Ising model on the body-centred tetragonal lattice, with J₁, J₂, J₃, J₅, J₆ and J₆′

The infinite body-centred tetragonal lattice consists of the integer points (x, y, z) with all three coordinates even or all odd, with metric R² = x² + y² + 3z². Each site has a spin σ = ±1, and H = Σ J σᵢσⱼ, counting each pair once, with couplings labelled by symmetry class.

class | R² | example | pairs per site
1 | 4 | (0,0,0) to (2,0,0) | 2
2 | 5 | (0,0,0) to (1,1,1) | 4
3 | 8 | (0,0,0) to (2,2,0) | 2
5 | 13 | (0,0,0) to (3,1,1) | 8
6 | 16 | (0,0,0) to (2,0,2), Δz = ±2 | 4
6′ | 16 | (0,0,0) to (4,0,0), Δz = 0 | 2

Bound the ground-state energy per site, E₀, for (J₁, J₂, J₃, J₅, J₆, J₆′) = (3, 1, 2, −1, −2, −1), (−6, 3, 2, 1, 3, 3), (20, 3, 9, −5, 2, 2), (6, 2, 2, 2, 1, 1) and (6, 1, 2, 2, −1, 2).

With spatial averages C = ⟨σᵢσⱼ⟩, the energy per site is E = 2J₁C₁ + 4J₂C₂ + 2J₃C₃ + 8J₅C₅ + 4J₆C₆ + 2J₆′C₆′. An inequality that holds in every state of a small cluster can be averaged over all the cluster's symmetry images. That makes it a linear constraint on these moments in any configuration, periodic or not. Below, a, b, c, … are the values on a cluster's sites, in order, and brackets give the classes of their pairs. Each step adds a constraint that the last optimum violates, and minimizes E again. The steps were picked from a wider search, with the final certificate known.

For (3, 1, 2, −1, −2, −1), E = 6C₁ + 4C₂ + 4C₃ − 8C₅ − 8C₆ − 2C₆′. Term by term, E ≥ −32 at the moments (C₁, C₂, C₃, C₅, C₆, C₆′) = (−1, −1, −1, 1, 1, 1).
On the triangle a (2,0,0), b (0,2,0), c (0,0,2) [ab in class 3; ac, bc in 6], ⟨(a+b−c)²⟩ = 3 + 2C₃ − 4C₆ ≥ 1, as the sum is odd, so L₁ = 1 + C₃ − 2C₆ ≥ 0. It was −2 at the last optimum; now linear programming gives E ≥ −24 at (−1, −1, −1, 1, 0, 1).
On the triangle a (0,0,0), b (0,2,0), c (3,1,1) [ab in 1; ac, bc in 5], (a+b−c)² ≥ 1 gives L₂ = 1 + C₁ − 2C₅ ≥ 0. It was −2; now E ≥ −16 at (−1, −1, −1, 0, 0, 1).
On (0,0,0), (4,0,0), (1,1,1) [ac in 2; bc in 5; ab in 6′], (a−b+c)² ≥ 1 gives L₃ = 1 + C₂ − C₅ − C₆′ ≥ 0. It was −1; now E ≥ −14 at (−1, −1, −1, 0, 0, 0).
On (0,0,0), (2,0,0), (0,2,0) [ab, ac in 1; bc in 3], (a+b+c)² ≥ 1 gives L₄ = 1 + 2C₁ + C₃ ≥ 0. It was −2, but (−1, −1, 1, 0, 1, 0) still reaches −14.
On (−2,0,0), (0,2,0), (1,1,1) [bc in 2; ab in 3; ac in 5], (b+c−a)² ≥ 1 gives L₅ = 1 + C₂ − C₃ − C₅ ≥ 0. It was −1; now E ≥ −12 at (−1, 0, 1, 0, 1, 1).
The certificate is E + 12 = 4L₁ + 2L₂ + 2L₃ + 2L₄ + 2L₅, in which no term is negative. From above, a search of periodic cells suggests σ = −1 only where x + y + z ≡ 0, 1 mod 4 (4-site cell). Per cell 8 of 8, 8 of 16, 0 of 8, 16 of 32, 0 of 16 and 0 of 8 pairs are antiparallel, which matches the optimum, so E₀ = −12.
Relative to the ordering energy (a uniformly random configuration’s energy minus this one’s), 12, the gap went 167%, 100%, 33%, 17%, 17%, 0, and dropping one constraint reopens it to 58% (L₁), 33% (L₂), 22% (L₃), 17% (L₄) or 17% (L₅). For general couplings the multipliers are −2J₆ on L₁, −2J₂ − 4J₅ on L₂, −2J₆′ on L₃, 4J₂ + 2J₃ + 2J₆ + 2J₆′ on L₄, 4J₂ + 2J₆′ on L₅ and 2J₁ − 6J₂ − 4J₃ + 4J₅ − 4J₆ − 4J₆′ on (1 + C₁). Varying J₂ alone, the proof holds for 1/2 ≤ J₂ ≤ 1.

For (−6, 3, 2, 1, 3, 3), E = −12C₁ + 12C₂ + 4C₃ + 8C₅ + 12C₆ + 6C₆′. With L₁ to L₅, E ≥ −54 at (1, −1, −1, −1, −1, −1).
On (−2,0,0), (0,0,0), (2,0,0) [ab, bc in 1; ac in 6′], (a−b+c)² ≥ 1 gives L₆ = 1 − 2C₁ + C₆′ ≥ 0. It was −2; now E ≥ −42 at (1, −1, −1, −1, −1, 1).
On (0,0,0), (1,1,1), (2,0,2) [ab, bc in 2; ac in 6], (a+b+c)² ≥ 1 gives L₇ = 1 + 2C₂ + C₆ ≥ 0. It was −2; now E ≥ −30 at (1, 0, −1, −1, −1, 1).
On (0,0,0), (3,1,1), (0,2,2) [ab, bc in 5; ac in 6], (a+b+c)² ≥ 1 gives L₈ = 1 + 2C₅ + C₆ ≥ 0. It was −2; now E ≥ −22 at (1, 0, −1, 0, −1, 1).
On the sites of L₄, (b+c−a)² ≥ 1 gives L₉ = 1 − 2C₁ + C₃ ≥ 0. It was −2, but (0, 0, −1, 0, −1, −1) still reaches −22.
On (−2,0,0), (2,0,0), (0,2,0) [ac, bc in 3; ab in 6′], (a+b+c)² ≥ 1 gives L₁₀ = 1 + 2C₃ + C₆′ ≥ 0. It was −2; now E ≥ −58/3 at (1/3, 0, −1/3, 0, −1, −1/3).
On (−2,0,0), (2,0,0), (0,0,2) [ac, bc in 6; ab in 6′], (a+b+c)² ≥ 1 gives L₁₁ = 1 + 2C₆ + C₆′ ≥ 0. It was −4/3; now E ≥ −18 at (1/3, −1/3, −1/3, −1/3, −1/3, −1/3).
On a (2,0,0), b (0,2,0), c (3,1,1), d (1,3,1), e (0,0,2) [ac, bd in 2; ab, cd in 3; ad, bc, ce, de in 5; ae, be in 6], ⟨(a+b+c+d+e)²⟩ = 5 + 4C₂ + 4C₃ + 8C₅ + 4C₆ ≥ 1, so L₁₂ = 1 + C₂ + C₃ + 2C₅ + C₆ ≥ 0. It was −2/3; now E ≥ −82/5 at (3/5, −1/5, 1/5, −1/5, −3/5, 1/5).
On a (0,0,0), b (2,2,0), c (1,1,1), d (2,0,2), e (0,2,2) [ac, bc, cd, ce in 2; ab, de in 3; ad, ae, bd, be in 6], ⟨(a+b+c+d+e)²⟩ = 5 + 8C₂ + 4C₃ + 8C₆ ≥ 1, so L₁₃ = 1 + 2C₂ + C₃ + 2C₆ ≥ 0. It was −2/5; now E ≥ −46/3 at (2/3, −1/3, 1/3, −1/3, −1/3, 1/3).
On a (−1,−1,−1), b (1,1,−1), c (0,−2,0), d (−2,0,0), e (0,0,0), f (2,0,0), g (0,2,0), k (1,−1,1), l (−1,1,1) [ce, de, ef, eg in 1; ac, ad, ae, be, bf, bg, ck, dl, ek, el, fk, gl in 2; ab, cd, cf, dg, fg, kl in 3; af, ag, bc, bd, cl, dk, fl, gk in 5; ak, al, bk, bl in 6; cg, df in 6′], ⟨(a+b+c+d−e+f+g+k+l)²⟩ = 9 − 8C₁ + 8C₂ + 12C₃ + 16C₅ + 8C₆ + 4C₆′ ≥ 1, so L₁₄ = 2 − 2C₁ + 2C₂ + 3C₃ + 4C₅ + 2C₆ + C₆′ ≥ 0. It was −2/3; now E ≥ −15 at (3/4, −1/4, 1/2, −1/4, −1/2, 1/2).
The certificate is E + 15 = (11/2)L₆ + 3L₇ + 3L₈ + (5/2)L₁₃ + (1/2)L₁₄. Take σ = −1 only where 3x − z ≡ 0, 2, 6, 12 mod 16 (8-site cell). Per cell 2 of 16, 20 of 32, 4 of 16, 40 of 64, 24 of 32 and 4 of 16 pairs are antiparallel, which matches the optimum, so E₀ = −15.
Relative to the ordering energy, 15, the gap went 260%, 180%, 100%, 47%, 47%, 29%, 20%, 9.3%, 2.2%, 0, and dropping one constraint reopens it to 38% (L₆), 10% (L₇), 20% (L₈), 4.8% (L₁₃) or 2.2% (L₁₄). The simpler choice of σ = −1 only where z ≡ 0, 1 mod 4 (4-site cell) has moments (1, 0, 1, 0, −1, 1), so the certificate's nonzero term is L₁₄ = 2, and it lies (1/2)·2 = 1 above the lower bound.

For (20, 3, 9, −5, 2, 2), E = 40C₁ + 12C₂ + 18C₃ − 40C₅ + 8C₆ + 4C₆′. With L₁ to L₁₄, E ≥ −40 at (−1/2, −1/2, 0, 1/4, 0, −1).
On the sites of L₆, (a+b+c)² ≥ 1 gives L₁₅ = 1 + 2C₁ + C₆′ ≥ 0. It was −1; now E ≥ −118/3 at (−1/3, −2/3, −1/3, 1/3, 1/3, −1/3).
On a (0,0,0), b (2,0,0), c (0,2,0), d (2,2,0), e (1,1,1) [ab, ac, bd, cd in 1; ae, be, ce, de in 2; ad, bc in 3], ⟨(a+b+c+d+e)²⟩ = 5 + 8C₁ + 8C₂ + 4C₃ ≥ 1, so L₁₆ = 1 + 2C₁ + 2C₂ + C₃ ≥ 0. It was −4/3; now E ≥ −110/3 at (−1/3, 0, −1/3, 1/3, −1/3, −1/3).
On the centred square a (0,−2,0), b (−2,0,0), c (0,0,0), d (2,0,0), e (0,2,0) [ac, bc, cd, ce in 1; ab, ad, be, de in 3; ae, bd in 6′], ⟨(a+b+c+d+e)²⟩ = 5 + 8C₁ + 8C₃ + 4C₆′ ≥ 1, so L₁₇ = 1 + 2C₁ + 2C₃ + C₆′ ≥ 0. It was −2/3; now E ≥ −34 at (−1/2, 0, 0, 1/4, −1/2, 0).
On a (0,−2,0), b (−2,0,0), c (0,0,0), d (2,0,0), e (0,2,0), f (−1,−1,1), g (1,−1,1), k (−1,1,1), l (1,1,1) [ac, bc, cd, ce, fg, fk, gl, kl in 1; af, ag, bf, bk, cf, cg, ck, cl, dg, dl, ek, el in 2; ab, ad, be, de, fl, gk in 3; ak, al, bg, bl, df, dk, ef, eg in 5; ae, bd in 6′], ⟨(a+b+c+d+e−f−g−k−l)²⟩ = 9 + 16C₁ − 24C₂ + 12C₃ − 16C₅ + 4C₆′ ≥ 1, so L₁₈ = 2 + 4C₁ − 6C₂ + 3C₃ − 4C₅ + C₆′ ≥ 0. It was −1; now E ≥ −98/3 at (−1/3, −1/6, 0, 1/3, −1/3, −1/3).
The certificate is E + 98/3 = (52/3)L₂ + (2/3)L₁₁ + (10/3)L₁₃ + (20/3)L₁₆ + 2L₁₇ + (4/3)L₁₈. Take σ = −1 only where 3x − y ≡ 0, 2, 6, 10, 16, 20 mod 24 (12-site cell). Per cell 16 of 24, 28 of 48, 12 of 24, 32 of 96, 32 of 48 and 16 of 24 pairs are antiparallel, which matches the optimum, so E₀ = −98/3.
Relative to the ordering energy, 98/3, the gap went 22%, 20%, 12%, 4.1%, 0, and dropping one constraint reopens it to 35% (L₂), 10% (L₁₃), 11% (L₁₆), 2.0% (L₁₇) or 4.1% (L₁₈). Dropping just L₁₁ costs nothing. For general couplings the multipliers are (4J₂ + 4J₆′ − 2J₁ − 16J₅ − 4J₆)/3 on L₂, (2J₁ − J₂ − 3J₃ + 4J₅ + 4J₆ + 2J₆′)/3 on L₁₁, (J₂ + 3J₃ + 2J₆ − 2J₁ − 4J₅ − 2J₆′)/3 on L₁₃, (5J₁ − J₂ − 3J₃ + 10J₅ + 4J₆ − 4J₆′)/3 on L₁₆, J₂ + J₃ + 2J₆′ − J₁ − 2J₅ − 2J₆ on L₁₇ and (J₁ − 2J₂ + 2J₅ + 2J₆ − 2J₆′)/3 on L₁₈. Varying J₆ alone, the proof holds for 3/2 ≤ J₆ ≤ 3. Below 3/2 the structure is beaten by σ = −1 only where 2x + y ≡ 0, 2 mod 5 (5-site cell), with moments (−1/5, −1/5, −1/5, 2/5, −1/5, −1/5).

For (6, 2, 2, 2, 1, 1), E = 12C₁ + 8C₂ + 4C₃ + 16C₅ + 4C₆ + 2C₆′. With L₁ to L₁₈, E ≥ −18 at (−1, 0, 1, −1, 1, 1).
On the sites of L₂, (a+b+c)² ≥ 1 gives L₁₉ = 1 + C₁ + 2C₅ ≥ 0. It was −2; now E ≥ −38/3 at (−1/3, −1/3, 1/3, −1/3, −1/3, −1/3).
On a (0,0,0), b (2,2,0), c (−1,1,1), d (1,1,1), e (3,1,1), f (2,0,2), g (0,2,2) [cd, de in 1; ac, ad, bd, be, cg, df, dg, ef in 2; ab, fg in 3; ae, bc, cf, eg in 5; af, ag, bf, bg in 6; ce in 6′], ⟨(a+b+c+d+e+f+g)²⟩ = 7 + 4C₁ + 16C₂ + 4C₃ + 8C₅ + 8C₆ + 2C₆′ ≥ 1, so L₂₀ = 3 + 2C₁ + 8C₂ + 2C₃ + 4C₅ + 4C₆ + C₆′ ≥ 0. It was −8/3; now E ≥ −11 at (−1/2, 0, 0, −1/4, −1/4, 0).
On a (0,0,0), b (2,0,0), c (0,2,0), d (2,2,0), e (−1,1,1) [ab, ac, bd, cd in 1; ae, ce in 2; ad, bc in 3; be, de in 5], ⟨(a+b+c+d+e)²⟩ = 5 + 8C₁ + 4C₂ + 4C₃ + 4C₅ ≥ 1, so L₂₁ = 1 + 2C₁ + C₂ + C₃ + C₅ ≥ 0. It was −1/4; now E ≥ −54/5 at (−2/5, 1/10, 0, −3/10, −2/5, −1/5).
On a (1,1,−1), b (0,0,0), c (2,0,0), d (0,2,0), e (2,2,0), f (1,−1,1), g (−1,1,1), k (3,1,1), l (1,3,1) [bc, bd, ce, de in 1; ab, ac, ad, ae, bf, bg, cf, ck, dg, dl, ek, el in 2; be, cd, fg, fk, gl, kl in 3; bk, bl, cg, cl, df, dk, ef, eg in 5; af, ag, ak, al in 6; fl, gk in 6′], ⟨(a+b+c+d+e+f+g+k+l)²⟩ = 9 + 8C₁ + 24C₂ + 12C₃ + 16C₅ + 8C₆ + 4C₆′ ≥ 1, so L₂₂ = 2 + 2C₁ + 6C₂ + 3C₃ + 4C₅ + 2C₆ + C₆′ ≥ 0. It was −2/5; now E ≥ −32/3 at (−1/2, 1/12, 1/6, −1/4, −1/2, 0).
The certificate is E + 32/3 = (4/3)L₈ + (7/6)L₁₅ + 4L₁₉ + (1/2)L₂₀ + 2L₂₁ + (1/3)L₂₂. Take σ = −1 only at (0,−4,0), (2,−2,0), (−2,0,0), (0,0,0), (4,0,0), (0,2,0), (−4,4,0), (−2,4,0), (0,6,0), (0,8,0), (1,−1,1), (−1,1,1), with periods (0,0,2), (3,3,1), (8,−8,0) (24-site cell). Per cell 36 of 48, 44 of 96, 20 of 48, 120 of 192, 72 of 96 and 24 of 48 pairs are antiparallel, which matches the optimum, so E₀ = −32/3.
Relative to the ordering energy, 32/3, the gap went 69%, 19%, 3.1%, 1.3%, 0, and dropping one constraint reopens it to 6.3% (L₁₅), 44% (L₁₉), 6.3% (L₂₀), 2.1% (L₂₁) or 1.3% (L₂₂). Dropping just L₈ costs nothing. As C₆ = −1/2 + L₈ + (1/8)L₁₅ − L₁₉ + (1/8)L₂₀ + (1/2)L₂₁ − (1/4)L₂₂, any configuration within ε of E₀ has −1/2 − (3/4)ε ≤ C₆ ≤ −1/2 + (3/4)ε.

For (6, 1, 2, 2, −1, 2), E = 12C₁ + 4C₂ + 4C₃ + 16C₅ − 4C₆ + 4C₆′. With L₁ to L₂₂, E ≥ −73/5 at (0, −3/5, 9/10, −1/2, 19/20, −1).
On the sites of L₁₁, (a+b−c)² ≥ 1 gives L₂₃ = 1 − 2C₆ + C₆′ ≥ 0. It was −19/10; now E ≥ −158/13 at (−4/13, −1/26, 0, −9/26, 4/13, −5/13).
On a (−2,0,0), b (0,0,0), c (2,0,0), d (1,−1,1), e (1,1,1) [ab, bc, de in 1; bd, be, cd, ce in 2; ad, ae in 5; ac in 6′], ⟨(a+b+c+d+e)²⟩ = 5 + 6C₁ + 8C₂ + 4C₅ + 2C₆′ ≥ 1, so L₂₄ = 2 + 3C₁ + 4C₂ + 2C₅ + C₆′ ≥ 0. It was −2/13; now E ≥ −109/9 at (−5/18, −1/36, −1/18, −13/36, 1/3, −1/3).
On a (0,−2,0), b (−2,0,0), c (2,0,0), d (0,2,0), e (0,0,2) [ab, ac, bd, cd in 3; ae, be, ce, de in 6; ad, bc in 6′], ⟨(a+b+c+d−e)²⟩ = 5 + 8C₃ − 8C₆ + 4C₆′ ≥ 1, so L₂₅ = 1 + 2C₃ − 2C₆ + C₆′ ≥ 0. It was −1/9; now E ≥ −12 at (−1/3, 0, 0, −1/3, 1/3, −1/3).
On the sites of L₂₂, ⟨(b+c+d+e+f+g+k+l−a)²⟩ = 9 + 8C₁ + 8C₂ + 12C₃ + 16C₅ − 8C₆ + 4C₆′ ≥ 1, so L₂₆ = 2 + 2C₁ + 2C₂ + 3C₃ + 4C₅ − 2C₆ + C₆′ ≥ 0. It was −1; now E ≥ −32/3 at (−5/9, 0, 1/3, −2/9, 5/9, 1/9).
The certificate is E + 32/3 = (5/3)L₁₅ + 5L₁₉ + (2/3)L₂₃ + (1/3)L₂₄ + (4/3)L₂₆. Take σ = −1 only where x + y + z ≡ 0, 1, 2 mod 6 (6-site cell). Per cell 8 of 12, 12 of 24, 4 of 12, 32 of 48, 8 of 24 and 8 of 12 pairs are antiparallel, and the moments are (−1/3, 0, 1/3, −1/3, 1/3, −1/3), so E₀ = −32/3.
Relative to the ordering energy, 32/3, the gap went 37%, 14%, 14%, 13%, 0, and dropping one constraint reopens it to 7.8% (L₁₅), 88% (L₁₉), 13% (L₂₃), 5.0% (L₂₄) or 13% (L₂₆). The simpler choice of σ = −1 only where x − y ≡ 0, 2 mod 8 (4-site cell) has moments (0, 1/2, 0, −1/2, 0, −1), so the certificate's nonzero term is L₂₄ = 2, and it lies (1/3)·2 = 2/3 above the lower bound.

The searches whose results were kept took 1 s.